An atom without the Pauli principle: 27 bosons around a charge 40

In atomic units and in the continuum, 27 bosons of unit mass around a fixed charge 40 have H = Σ (pᵢ²/2 − 40/rᵢ) + Σ 1/rᵢⱼ, with 351 pairs. Bound the lowest energy E.

Final and intermediate bounds are rounded outwards (lower ones down, upper ones up), with their coefficients rounded in the safe direction. Gaps and percentages come from the printed numbers.

1. No repulsion. All 27 can be in 1s, so E ≥ −27·40²/2 = −21600.

2. Pair projections. Let Pᵢ project particle i on e^(−40r), outside which its energy is at least −200. Two particles in e^(−40r) have ⟨r₁₂⟩ = 7/128, so by Cauchy–Schwarz 1/rᵢⱼ ≥ (128/7)PᵢPⱼ. With n = Σ Pᵢ,
H ≥ −5400 − 600n + (64/7)n(n − 1).
Raising n lowers this while n < 525/16, so the worst n is 27: E ≥ −5400 − 16200 + 44928/7 = −106272/7 ≥ −15190.

3. Onsager's inequality with a fitted potential. The kernel (1 − e^(−μr))/r < 1/r is positive definite, and completing its square about a potential u(r)/r with u(0) = 0 gives Σ 1/rᵢⱼ ≥ Σ u(rᵢ)/rᵢ − ½∫(u′² + u″²/μ²)dr − 27μ/2. Choose a positive orbital φ with the cusp 40, and read off the Φ = u/r that makes it the ground state of p²/2 − 40/r + Φ. The rows are at and near φ's optimized power.
For φ = y^0.5·e^(−28.5r) with y = 1/(1 + 23r), the level is −406.125 and Φ = 592.25y + 198.375y². Then u′ = 393.875y² + 396.75y³, u″ = −23(787.75y³ + 1190.25y⁴) and dr = −dy/(23y²), so
∫u′² = (393.875²/3 + 393.875·198.375 + 0.8·198.375²)/23 ≤ 7015, ∫u″² = 23·(0.8·393.875² + 4·393.875·198.375 + 36·198.375²/7) ≤ 14700000,
and μ = 100 gives E ≥ −27·406.125 − 7015/2 − 14700000/(2·100²) − 1350 ≥ −16560.
For φ = y·e^(−25r) with y = 1/(1 + 15r), the level is −312.5 and Φ = 600y + 225y². Then u′ = 375y² + 450y³, u″ = −15(750y³ + 1350y⁴) and dr = −dy/(15y²), so
∫u′² = (375²/3 + 375·225 + 0.8·225²)/15 = 11450, ∫u″² = 15·(0.8·375² + 4·375·225 + 36·225²/7) ≤ 10660000,
and μ = 90 gives E ≥ −27·312.5 − 11450/2 − 10660000/(2·90²) − 1215 ≥ −16040.
For φ = y²·e^(−20r) with y = 1/(1 + 10r), the level is −200 and Φ = 600y + 300y². Then u′ = 300y² + 600y³, u″ = −10(600y³ + 1800y⁴) and dr = −dy/(10y²), so
∫u′² = (300²/3 + 300·300 + 0.8·300²)/10 = 19200, ∫u″² = 10·(0.8·300² + 4·300·300 + 36·300²/7) ≤ 8949000,
and μ = 90 gives E ≥ −27·200 − 19200/2 − 8949000/(2·90²) − 1215 ≥ −16770.

4. A trial state. All 27 in e^(−ζr), where ⟨1/r₁₂⟩ = 5ζ/8, have ⟨H⟩ = 27ζ²/2 − 1080ζ + 1755ζ/8. At ζ = 255/8, E ≤ −27·(255/8)²/2 ≤ −13710.

Result: −15190 ≤ E ≤ −13710. Relative to the trial energy's rise above step 1, 7890, the gaps are 18.8% (pair projections) and 29.5% (Onsager, fitted orbital). The best product state has −13850 (uncertified), 1340 above the lower bound and 140 below the upper. For the power 1, the terms in μ come to about 1870, or 80.3% of that bound's gap of 2330.

Second case. 27 bosons of unit mass around a fixed charge 54 have H = Σ (pᵢ²/2 − 54/rᵢ) + Σ 1/rᵢⱼ, with 351 pairs.

1. No repulsion. All 27 can be in 1s, so E ≥ −27·54²/2 ≥ −39370.

2. Pair projections. Let Pᵢ project particle i on e^(−54r), outside which its energy is at least −729/2. Two particles in e^(−54r) have ⟨r₁₂⟩ = 35/864, so by Cauchy–Schwarz 1/rᵢⱼ ≥ (864/35)PᵢPⱼ. With n = Σ Pᵢ,
H ≥ −19683/2 − 2187n/2 + (432/35)n(n − 1).
Raising n lowers this while n < 2835/64, so the worst n is 27: E ≥ −19683/2 − 59049/2 + 303264/35 ≥ −30710.

3. Hulthén screening. With v = δ/(e^(δr) − 1), 27 bosons in the potential −54v have at least S = −(27/2)(54 − δ/2)² = −39366 + 729δ − 27δ²/8. A cloud with potential Q(1/r − v) turns p²/2 − 54/r into Q/54 of the screened operator plus 1 − Q/54 of the bare one, and each is filled separately. The kernel w = 1/r − v has a positive Fourier transform (Mathieu's inequality), and w(0) = δ/2. So the w-energy of 27 unit charges and a central −Q, self-energies included, isn't negative: Σ 1/rᵢⱼ ≥ QΣ w(rᵢ) − (27 + Q²)δ/4. Here and below, the rows show the best Q from a scan of integers, and a few others.
Q = 13: E ≥ (13/54)S − (41/54)·39370 − (27/4 + 169/4)δ ≥ −39370 + 126.5δ − 0.8125δ², at least −34450 for δ = 78.
Q = 19: E ≥ (19/54)S − (35/54)·39370 − (27/4 + 361/4)δ ≥ −39370 + 159.5δ − 1.188δ², at least −34020 for δ = 67.
Q = 27: E ≥ (1/2)S − (1/2)·39370 − (27/4 + 729/4)δ ≥ −39370 + 175.5δ − 1.688δ², at least −34810 for δ = 52.

4. Onsager's inequality with a fitted potential. The kernel (1 − e^(−μr))/r < 1/r is positive definite, and completing its square about a potential u(r)/r with u(0) = 0 gives Σ 1/rᵢⱼ ≥ Σ u(rᵢ)/rᵢ − ½∫(u′² + u″²/μ²)dr − 27μ/2.
For φ = y^0.3·e^(−42.9r) with y = 1/(1 + 37r), the level is −920.205 and Φ = 886.89y + 266.955y². Then u′ = 619.935y² + 533.91y³, u″ = −37(1239.87y³ + 1601.73y⁴) and dr = −dy/(37y²), so
∫u′² = (619.935²/3 + 619.935·266.955 + 0.8·266.955²)/37 ≤ 9477, ∫u″² = 37·(0.8·619.935² + 4·619.935·266.955 + 36·266.955²/7) ≤ 49430000,
and μ = 150 gives E ≥ −27·920.205 − 9477/2 − 49430000/(2·150²) − 2025 ≥ −32710.
For φ = y^0.65·e^(−39.05r) with y = 1/(1 + 23r), the level is −762.45125 and Φ = 927.6475y + 283.67625y². Then u′ = 643.97125y² + 567.3525y³, u″ = −23(1287.9425y³ + 1702.0575y⁴) and dr = −dy/(23y²), so
∫u′² = (643.97125²/3 + 643.97125·283.67625 + 0.8·283.67625²)/23 ≤ 16760, ∫u″² = 23·(0.8·643.97125² + 4·643.97125·283.67625 + 36·283.67625²/7) ≤ 33960000,
and μ = 140 gives E ≥ −27·762.45125 − 16760/2 − 33960000/(2·140²) − 1890 ≥ −31730.
For φ = y·e^(−38r) with y = 1/(1 + 16r), the level is −722 and Φ = 864y + 256y². Then u′ = 608y² + 512y³, u″ = −16(1216y³ + 1536y⁴) and dr = −dy/(16y²), so
∫u′² = (608²/3 + 608·256 + 0.8·256²)/16 ≤ 20710, ∫u″² = 16·(0.8·608² + 4·608·256 + 36·256²/7) ≤ 20090000,
and μ = 110 gives E ≥ −27·722 − 20710/2 − 20090000/(2·110²) − 1485 ≥ −32170.

5. A trial state. All 27 in e^(−ζr), where ⟨1/r₁₂⟩ = 5ζ/8, have ⟨H⟩ = 27ζ²/2 − 1458ζ + 1755ζ/8. At ζ = 367/8, E ≤ −27·(367/8)²/2 ≤ −28410.

Result: −30710 ≤ E ≤ −28410. Relative to the trial energy's rise above step 1, 10960, the gaps are 21.0% (pair projections), 51.2% (Onsager, Hulthén cloud) and 30.3% (Onsager, fitted orbital). The best product state has −28540 (uncertified). For the power 0.65, the terms in μ come to about 2760, or 83.1% of that bound's gap of 3320.

Third case. 27 bosons of unit mass around a fixed charge 81 have H = Σ (pᵢ²/2 − 81/rᵢ) + Σ 1/rᵢⱼ, with 351 pairs.

1. No repulsion. All 27 can be in 1s, so E ≥ −27·81²/2 = −177147/2 ≥ −88580.

2. Pair projections. Let Pᵢ project particle i on e^(−81r), outside which its energy is at least −6561/8. Two particles in e^(−81r) have ⟨r₁₂⟩ = 35/1296, so by Cauchy–Schwarz 1/rᵢⱼ ≥ (1296/35)PᵢPⱼ. With n = Σ Pᵢ,
H ≥ −177147/8 − 19683n/8 + (648/35)n(n − 1).
Raising n lowers this while n < 8505/128, so the worst n is 27: E ≥ −177147/8 − 531441/8 + 454896/35 ≥ −75580.

3. Hulthén screening. With v = δ/(e^(δr) − 1), 27 bosons in the potential −81v have at least S = −(27/2)(81 − δ/2)² = −177147/2 + 2187δ/2 − 27δ²/8.
Q = 13: E ≥ (13/81)S − (68/81)·88580 − (27/4 + 169/4)δ ≥ −88580 + 126.5δ − 0.5417δ², at least −81210 for δ = 120.
Q = 19: E ≥ (19/81)S − (62/81)·88580 − (27/4 + 361/4)δ ≥ −88580 + 159.5δ − 0.7917δ², at least −80550 for δ = 100.
Q = 27: E ≥ (1/3)S − (2/3)·88580 − (27/4 + 729/4)δ ≥ −88580 + 175.5δ − 1.125δ², at least −81740 for δ = 78.

4. Onsager's inequality with a fitted potential. The kernel (1 − e^(−μr))/r < 1/r is positive definite, and completing its square about a potential u(r)/r with u(0) = 0 gives Σ 1/rᵢⱼ ≥ Σ u(rᵢ)/rᵢ − ½∫(u′² + u″²/μ²)dr − 27μ/2.
For φ = y^0.2·e^(−69.6r) with y = 1/(1 + 57r), the level is −2422.08 and Φ = 1443.24y + 389.88y². Then u′ = 1053.36y² + 779.76y³, u″ = −57(2106.72y³ + 2339.28y⁴) and dr = −dy/(57y²), so
∫u′² = (1053.36²/3 + 1053.36·389.88 + 0.8·389.88²)/57 ≤ 15830, ∫u″² = 57·(0.8·1053.36² + 4·1053.36·389.88 + 36·389.88²/7) ≤ 188800000,
and μ = 240 gives E ≥ −27·2422.08 − 15830/2 − 188800000/(2·240²) − 3240 ≥ −78200.
For φ = y^0.4·e^(−66.6r) with y = 1/(1 + 36r), the level is −2217.78 and Φ = 1477.44y + 362.88y². Then u′ = 1114.56y² + 725.76y³, u″ = −36(2229.12y³ + 2177.28y⁴) and dr = −dy/(36y²), so
∫u′² = (1114.56²/3 + 1114.56·362.88 + 0.8·362.88²)/36 ≤ 25670, ∫u″² = 36·(0.8·1114.56² + 4·1114.56·362.88 + 36·362.88²/7) ≤ 118400000,
and μ = 200 gives E ≥ −27·2217.78 − 25670/2 − 118400000/(2·200²) − 2700 ≥ −76900.
For φ = y^0.8·e^(−65r) with y = 1/(1 + 20r), the level is −2112.5 and Φ = 1360y + 288y². Then u′ = 1072y² + 576y³, u″ = −20(2144y³ + 1728y⁴) and dr = −dy/(20y²), so
∫u′² = (1072²/3 + 1072·288 + 0.8·288²)/20 ≤ 37910, ∫u″² = 20·(0.8·1072² + 4·1072·288 + 36·288²/7) ≤ 51620000,
and μ = 160 gives E ≥ −27·2112.5 − 37910/2 − 51620000/(2·160²) − 2160 ≥ −79170.

5. A trial state. All 27 in e^(−ζr), where ⟨1/r₁₂⟩ = 5ζ/8, have ⟨H⟩ = 27ζ²/2 − 2187ζ + 1755ζ/8. At ζ = 583/8, E ≤ −27·(583/8)²/2 ≤ −71690.

Result: −75580 ≤ E ≤ −71690. Relative to the trial energy's rise above step 1, 16890, the gaps are 23.0% (pair projections), 52.5% (Onsager, Hulthén cloud) and 30.8% (Onsager, fitted orbital). The best product state has −71820 (uncertified). For the power 0.4, the terms in μ come to about 4180, or 80.2% of that bound's gap of 5210.